Does a stack of four dielectric layers reflect at every angle up to 45°?

An infinite stack of period 1 has thicknesses d = 0.2, 0.3, 0.3 and 0.2 and permittivities ε = 12.5, 4, 8 and 10. Let ν be the period over the vacuum wavelength, and λ = (2πν)². Light that has angle θ in vacuum obeys −(p u′)′ = λ w u, with p = 1 and w = ε − sin²θ for TE waves, or p = 1/ε and w = 1 − sin²θ/ε for TM waves. The first gap runs from ν₁ to ν₂. Is any frequency in it for both polarizations and all θ ≤ 45°?

Bounds are rounded outwards (lower ones down, upper ones up). Percentages come from the printed numbers.

As θ grows w falls, so by min–max every edge rises, and only ν₂ at 0° and ν₁ at 45° matter. At 0° the two polarizations have the same bands, so start there with TE. The edges are the two lowest antiperiodic eigenvalues λⱼ = 1/xⱼ, and by Hadamard's theorem the period's transfer matrix has (2 + tr T)/4 = Π(1 − λxⱼ). A layer with r = d/p, m = wd and φ² = λrm multiplies (u, pu′) by [[cos φ, r sin φ/φ], [−λm sin φ/φ, cos φ]]. The running product T is a power series with exact rational coefficients, shown here cut short and rounded:

through layer | r | m | T₁₁ | T₁₂ | T₂₁ | T₂₂
1 | 0.2 | 2.5 | 1 − 0.25λ + 0.010417λ² | 0.2 − 0.016667λ | −2.5λ + 0.20833λ² | 1 − 0.25λ + 0.010417λ²
2 | 0.3 | 1.2 | 1 − 1.18λ + 0.16832λ² | 0.5 − 0.14567λ | −3.7λ + 1.0303λ² | 1 − 0.67λ + 0.095217λ²
3 | 0.3 | 2.4 | 1 − 2.65λ + 1.0570λ² | 0.8 − 0.56267λ | −6.1λ + 5.4823λ² | 1 − 2.23λ + 0.85162λ²
4 | 0.2 | 2 | 1 − 4.07λ + 2.7715λ² | 1 − 1.182λ | −8.1λ + 12.136λ² | 1 − 4.03λ + 2.5363λ²

The full, unrounded product has
(2 + tr T)/4 ≈ 1 − 2.025 λ + 1.32694 λ² − 0.345106 λ³ + 0.0479613 λ⁴ − 0.00414405 λ⁵ + …

The xⱼ are the Green's operator's eigenvalues, all positive, and Newton's identities give its traces sₙ = Σ xⱼⁿ:
s₁ = Σr Σm/4 = 1×8.1/4 = 2.025
s₂ ≈ 2.025 s₁ − 1.32694 × 2 ≈ 1.44675
s₃ ≈ 2.025 s₂ − 1.32694 s₁ + 0.345106 × 3 ≈ 1.27793
s₄ ≈ 2.025 s₃ − 1.32694 s₂ + 0.345106 s₁ − 0.0479613 × 4 ≈ 1.17505
s₅ ≈ 2.025 s₄ − 1.32694 s₃ + 0.345106 s₂ − 0.0479613 s₁ + 0.00414405 × 5 ≈ 1.10662

Since x₁ ≤ s₁, ν₁ ≥ 0.111 (Lyapunov, Krein). The ratio sₙ/sₙ₋₁ bounds x₁ from below, being a weighted mean of the xⱼ. Likewise the roots of (s₃ − xs₂)(s₅ − xs₄) = (s₄ − xs₃)² are Ritz values, and bound x₁ and x₂ from below. From these s₂ to s₅, x² − 1.4854x + 0.49987 ≈ 0, so x₁ ≥ 0.97014 and x₂ ≥ 0.515. Each leaves less of s₅ for the other: x₁⁵ + x₂⁵ ≤ s₅, with x₂ ≤ x₁, gives x₁ ≤ 1.01370 and x₂ ≤ 0.757. The exact traces confirm all four. Without rounding, in terms of ν = 1/(2π√x), and ending at other traces, against a true gap of about 0.036408 (uncertified, from the roots of 2 + tr T):

last trace | ν₁ | ν₂ | share of the gap proved
1 | ≥ 0.111 | ≥ 0.158 | none
2 | [0.145, 0.189] | ≥ 0.172 | none
3 | [0.152, 0.170] | ≥ 0.173 | 8.24%
4 | [0.1559, 0.1654] | [0.176, 0.417] | 29.1%
5 | [0.1580, 0.1616] | [0.183, 0.222] | 58.8%
6 | [0.15926, 0.15975] | [0.1922, 0.1991] | 89.1%
7 | [0.159440, 0.159486] | [0.19530, 0.19628] | 98.4%
8 | [0.1594573, 0.1594614] | [0.19578, 0.19593] | 99.8%
9 | [0.1594588, 0.1594592] | [0.195855, 0.195875] | 99.97%

For TM at 45°:

through layer | r | m | T₁₁ | T₁₂ | T₂₁ | T₂₂
1 | 2.5 | 0.192 | 1 − 0.24λ + 0.0096λ² | 2.5 − 0.2λ | −0.192λ + 0.01536λ² | 1 − 0.24λ + 0.0096λ²
2 | 1.2 | 0.2625 | 1 − 0.6279λ + 0.082062λ² | 3.7 − 0.94475λ | −0.4545λ + 0.12238λ² | 1 − 1.0538λ + 0.13849λ²
3 | 2.4 | 0.28125 | 1 − 2.0562λ + 0.729393λ² | 6.1 − 4.9925λ | −0.73575λ + 0.48401λ² | 1 − 2.4319λ + 0.89589λ²
4 | 2 | 0.19 | 1 − 3.7177λ + 2.1873λ² | 8.1 − 11.142λ | −0.92575λ + 1.0265λ² | 1 − 3.7809λ + 2.3859λ²

The full, unrounded product has
(2 + tr T)/4 ≈ 1 − 1.87464375 λ + 1.143313 λ² − 0.2771077 λ³ + 0.03590165 λ⁴ − 0.002892078 λ⁵ + …

s₁ = Σr Σm/4 = 8.1×0.92575/4 = 1.87464375
s₂ ≈ 1.87464375 s₁ − 1.143313 × 2 ≈ 1.227663
s₃ ≈ 1.87464375 s₂ − 1.143313 s₁ + 0.2771077 × 3 ≈ 0.9894493
s₄ ≈ 1.87464375 s₃ − 1.143313 s₂ + 0.2771077 s₁ − 0.03590165 × 4 ≈ 0.8271335
s₅ ≈ 1.87464375 s₄ − 1.143313 s₃ + 0.2771077 s₂ − 0.03590165 s₁ + 0.002892078 × 5 ≈ 0.7066829

From these s₂ to s₅, x² − 1.34944x + 0.413850 ≈ 0, so x₁ ≥ 0.87818 and x₂ ≥ 0.471. Then x₁ ≤ 0.92672 and x₂ ≤ 0.714. The exact traces confirm all four. Without rounding, in terms of ν = 1/(2π√x), and ending at other traces, against a true gap of about 0.034187:

last trace | ν₁ | ν₂ | share of the gap proved
1 | ≥ 0.116 | ≥ 0.164 | none
2 | [0.151, 0.197] | ≥ 0.179 | none
3 | [0.159, 0.178] | ≥ 0.180 | 5.85%
4 | [0.162, 0.174] | [0.183, 0.452] | 26.3%
5 | [0.1653, 0.1699] | [0.188, 0.232] | 52.9%
6 | [0.16689, 0.16758] | [0.1974, 0.2050] | 87.2%
7 | [0.167149, 0.167217] | [0.2007, 0.2019] | 97.9%
8 | [0.1671750, 0.1671813] | [0.20127, 0.20143] | 99.7%
9 | [0.1671774, 0.1671781] | [0.201352, 0.201373] | 99.96%

So ν₁ at 45° lies in [0.1671774, 0.1671781] for TM, and nine traces likewise put it in [0.16365, 0.16366] for TE, against [0.195855, 0.195875] for ν₂ at 0°. Hence 0.1671781 < ν < 0.195855 is in the gap throughout, which is 79% of the gap proved at 0°.